Lower bounds from smaller clusters, for charges (−1, −3, +2, +2) of masses (3, 3, 2, 1)

Four point charges move in continuous three-dimensional space, with H = Σ pᵢ²/2mᵢ + Σᵢ<ⱼ qᵢqⱼ/rᵢⱼ and ħ = 1. Particles 1 to 4 have charges −1, −3, +2, +2 and masses 3, 3, 2, 1. E is the bottom of the spectrum, at zero total momentum. Labels such as 13 name groups of particles. Bound E by splitting H.

Bounds are rounded outwards (lower ones down, upper ones up), with each ν in the sums over pairs rounded down. Gaps, and percentages of them, come from the printed numbers.

If H is split into pieces, E is at least the sum of their ground energies. An attraction −g/r with kinetic energy νk²/2, where the momentum k is conjugate to the separation, has the ground energy −g²/(2ν). An isolated pair has ν = 1/mᵢ + 1/mⱼ:
attracting pairs | g | ν | energy alone
13 | 2 | 5/6 | −2.4
14 | 2 | 4/3 | −1.5
23 | 6 | 5/6 | −21.6
24 | 6 | 4/3 | −13.5

Drop the repulsions (12, 34) and divide each particle's kinetic energy equally among its attractions. Rounded down, the pairs get ν₁₃ = ν₂₃ = 5/12; ν₁₄ = ν₂₄ = 2/3, so E ≥ −½[4/(5/12) + 4/(2/3) + 36/(5/12) + 36/(2/3)] = −78.000. Better, particle 1 gives 0.77 to 13 and 0.23 to 14; 2 gives 0.98 to 23 and 0.02 to 24; 3 gives 0.03 to 13 and 0.97 to 23; 4 gives 0.19 to 14 and 0.81 to 24. Then ν₁₃ = 0.2716; ν₁₄ = 4/15; ν₂₃ = 0.8116; ν₂₄ = 0.8166, and E ≥ −½[4/0.2716 + 4/(4/15) + 36/0.8116 + 36/0.8166] ≥ −59.085.

At zero total momentum p₁ can be eliminated, and any combination Σcₙpₙ with cⱼ − cᵢ = 1 (and c₁ = 0) is conjugate to the separation of i and j. A semidefinite program picks
k₁₃ = 0.791p₂ + p₃ + 0.668p₄, ν₁₃ = 0.432
k₁₄ = 0.554p₂ + 0.504p₃ + p₄, ν₁₄ = 0.497
k₂₃ = −0.442p₂ + 0.558p₃ − 0.176p₄, ν₂₃ = 0.795
k₂₄ = −0.274p₂ − 0.151p₃ + 0.726p₄, ν₂₄ = 1.17
To three decimals, Σνk² is 0.666p₂² + 0.832p₃² + 1.331p₄² + 0.666p₂·p₃ + 0.665p₂·p₄ + 0.665p₃·p₄, and twice the kinetic energy is 0.667p₂² + 0.833p₃² + 1.333p₄² + 0.667p₂·p₃ + 0.667p₂·p₄ + 0.667p₃·p₄. Unrounded, the latter minus the former is positive semidefinite. So E ≥ −½[4/0.432 + 4/0.497 + 36/0.795 + 36/1.17] ≥ −46.680.

A triple can also keep part of a repulsion. Each takes a positive part of the kinetic form, which fixes its three ν (rounded here, with their shares of the isolated values; the rest of each is spent in triples that lack that pair). Its energy is at least inf (hφ)/φ for its Hamiltonian h and any φ > 0 (Barta). Here log φ is a polynomial of 255 terms in compactified distances, and Bernstein expansions verify the infimum. With optimized shares:
234: potential −3.9/r₂₃ − 5.22/r₂₄ + 4/r₃₄, with ν₂₃ = 0.5278 (63%), ν₂₄ = 1.0346 (78%), ν₃₄ = 0.9068 (60%). Its pair 23 alone would have −14.41, and the triple is above −16.0519.
123: potential −2/r₁₃ − 2.1/r₂₃ + 2.01/r₁₂, with ν₁₃ = 0.4086 (49%), ν₂₃ = 0.3054 (37%), ν₁₂ = 0.0881 (13%). Its pair 23 alone would have −7.220, and the triple is above −7.3041.
124: potential −2/r₁₄ − 0.78/r₂₄ + 0.99/r₁₂, with ν₁₄ = 0.9587 (72%), ν₂₄ = 0.2957 (22%), ν₁₂ = 0.2432 (36%). Its pair 14 alone would have −2.086, and the triple is above −2.1131.
No attraction goes to 134. So E ≥ −16.0519 − 7.3041 − 2.1131 ≥ −25.470.

From above, 200 correlated Gaussians give E ≤ −24.806, in ball arithmetic. Relative to that energy:
pieces | E ≥ | gap | seconds
pairs, equal shares | −78.000 | 214% | –
pairs, tuned shares | −59.085 | 138% | –
pairs, mixed momenta | −46.680 | 88% | 0.03
triples | −25.470 | 2.7% | 63
Thus −25.470 ≤ E ≤ −24.806, from the row for triples. Triples close 97% of the gap that pairs leave.

The rest is uncertified. The triples' own trial energies add up to −25.301, so up to about 25% of their gap comes from bounding them, and the rest from the splitting. With the repulsions dropped, the best triples would give about −45.8. In the Gaussian state the repulsion is 3.60 (12) and 8.16 (34), or 54% of the pairs' gap of 21.874. Each triple's mean in that state exceeds its bound. The last column is the loss, relative to |E|, of the best splitting without that triple and its copies.
triple | mean | excess, over all copies | loss without it
234 | −15.8172 | 0.2347 | 44%
123 | −7.0623 | 0.2418 | 11%
124 | −1.9269 | 0.1862 | 6.1%

The relaxations' optimal ⟨1/r⟩, beside the Gaussian state's:
pairs | coupling | pairs' optimum | triples' optimum | Gaussians
12 | +3 | dropped | 1.4 | 1.20
13 | −2 | 4.63 | 1.6 | 1.23
14 | −2 | 4.02 | 1.7 | 1.38
23 | −6 | 7.55 | 6.7 | 6.84
24 | −6 | 5.13 | 2.7 | 2.52
34 | +4 | dropped | 2.0 | 2.04